The dipole moment μ_z of cis-HNAsH from density matrices under an energy cap

HNAsH is a chain H–N–As–H′ with dihedral angle τ (0° is cis), with z pointing from N to As and H in the yz plane on the +y side. It has N–H = 1.03 Å, N–As = 1.71 Å, As–H′ = 1.57 Å, ∠HNAs = 114°, ∠H′AsN = 103° and τ = 0°. Ĥ is the Coulomb Hamiltonian of 8 electrons (34 more are frozen) in 8 orbitals: 14a′² 15a′² 16a′² 5a″² of Hartree–Fock (RHF) in cc-pVDZ, and the 4 virtual combinations closest to the STO-3G space. Its rounded integrals define a finite-basis problem, not the continuum one. Energies are in mEh, with totals counted from E(RHF) = −2289.718 Eh. The Fock levels are 14a′ −600 (43% on N), 15a′ −444 (71% on N), 16a′ −395 (54% on As), 5a″ −390 (58% on N), 6a″ 114 (58% on As), 17a′ 329 (56% on As), 18a′ 431 (55% on As) and 19a′ 614 (52% on H). Percentages are uncertified weights of orbitals on atoms and, below, of vectors in excitations i → a of the RHF determinant (only the largest are listed).

ψ is the lowest of 924 ¹A′ states (in Cs), and A is the dipole moment μ_z, Σqz over all charges q, about the centre of nuclear charge (in D). Operators are projected on these states. Enclose ⟨A⟩ in ψ by semidefinite programs over the 616 elements of the one- and two-electron density matrices, given the electron number N, the spin S and an upper bound U on the energy. Bounds are rounded outwards. Widths are taken from the printed bounds; other table entries, intermediate steps and diagnostics use unrounded values.

The one-electron matrix of A has the rounded eigenvalues −3.84, −1.7, −1.45, −1.23, 4.6, 6.46, 6.79, 8.66, and the frozen electrons add −17.33. Filling the unrounded ones from either end with 4 pairs gives A₋ = −33.8 ≤ A ≤ A₊ = 35.7. Shell by shell, RHF gives −17.330 (frozen electrons) + 2×2.825 (14a′) + 2×4.233 (15a′) − 2×1.274 (16a′) + 2×3.542 (5a″) ≈ 1.32. Every state has ⟨O†O⟩ ≥ 0 for O ~ aa (D), a†a† (Q) and a†a (G), and ⟨O†O + OO†⟩ ≥ 0 for aaa (T1). For O ~ a†a that keep its spin and spatial symmetry, the eigenstate ψ also obeys 16 Brillouin equations ⟨[Ĥ, O]⟩ = 0 (B) and, being the lowest, stability, ⟨[O†, [Ĥ, O]]⟩ ≥ 0 (St). So ⟨A⟩ lies between the extremes of A over all density matrices that pass these tests and have ⟨Ĥ⟩ ≤ U; no gap is needed. With U = −83.26, from full CI, verified dual solutions give these intervals, whose widths are in units of 0.302, the distance from RHF's 1.320 to the uncertified true 1.018:
conditions | largest block | seconds | energy ≥ | ⟨A⟩ | width
D and occupations ≤ 2 | 24 | 0.95 | −2334 | [−17.8, 20.0] | 130
DQ | 24 | 1.1 | −926 | [−10.9, 11.7] | 75
DQG | 40 | 3.2 | −95 | [−0.7, 2.8] | 12
DQG + B | 40 | 3.0 | −95 | [0.4, 1.6] | 4.0
DQG + T1 | 94 | 12 | −87.0 | [0.0, 2.0] | 6.6
DQG + T1 + B | 94 | 11 | −87.0 | [0.71, 1.27] | 1.9

B removes 66% of the DQG width. It cannot raise the energy bound, since the relaxed set is closed under orbital rotations. T1 takes the distance from that bound to U from 11.74 to 3.74, for which a square-root law predicts a width of 3.5×√(3.74/11.74) ≈ 2.0; it is 2. Keeping occupations between 0 and 2, DQG + B gives [0.2, 1.7] without D, [0.1, 1.7] without Q and [−9.5, 9.2] without G.

On states of this N and S, with the squares O†O sorted by O's spin, the DQG certificates read, with rounded multipliers, A + 0.7 ⪰ 0.0738(U − Ĥ) + squares, whose mean in ψ includes 67% from singlet G, 15% from triplet G and 6.9% from singlet D; and 2.8 − A ⪰ 0.0743(U − Ĥ) + squares, whose mean in ψ includes 68% from singlet G, 16% from triplet G and 6.7% from singlet Q. DQG's extreme one-electron density matrices (uncertified) differ most in:
element | of A | at the minimum | in ψ | at the maximum
5a″–6a″ | 3.73 | −0.140 | −0.027 | 0.104
16a′–17a′ | 1.61 | −0.077 | −0.006 | 0.058
15a′–18a′ | 2.76 | −0.060 | 0.001 | 0.046
14a′–19a′ | 0.28 | −0.033 | 0.0005 | 0.040
The minimum has |⟨[Ĥ, O]⟩| = 180 for the rotation of 5a″ into 6a″, and a violated doublet T1 condition, led by a(16a′) a(16a′) a(17a′). The maximum has |⟨[Ĥ, O]⟩| = 170 for the rotation of 5a″ into 6a″, and a violated doublet T1 condition, led by a(16a′) a(16a′) a(17a′).

Looser caps give these intervals, beside the extremes over genuine states under the same cap:
cap U | all ¹A′ states (uncertified) | DQG | DQG + B | DQG + B + St
none | – | [−33.8, 35.7] | [−33.0, 34.0] | [−13.0, 14.0]
0 (RHF) | [−3.6, 5.6] | [−3.9, 6.0] | [−1.1, 2.8] | [−1.1, 2.8]
−78.4 (CISD) | [−0.1, 2.1] | [−1.1, 3.1] | [0.3, 1.7] | [0.3, 1.7]
−83.26 (full CI) | [0.979, 1.057] | [−0.7, 2.8] | [0.4, 1.6] | [0.4, 1.6]

Under the RHF and CISD caps, DQG + B gives a narrower interval than perfect knowledge of which density matrices belong to states would. With no cap, B and St leave 39% of DQG's interval, and B alone 96%. The RHF value, 1.3204, is first excluded by DQG + T1 + B, and that proves that correlation in this space lowers ⟨A⟩ by 0.05 to 0.62 D. ⟨A⟩ is positive, as DQG + B is the first to prove.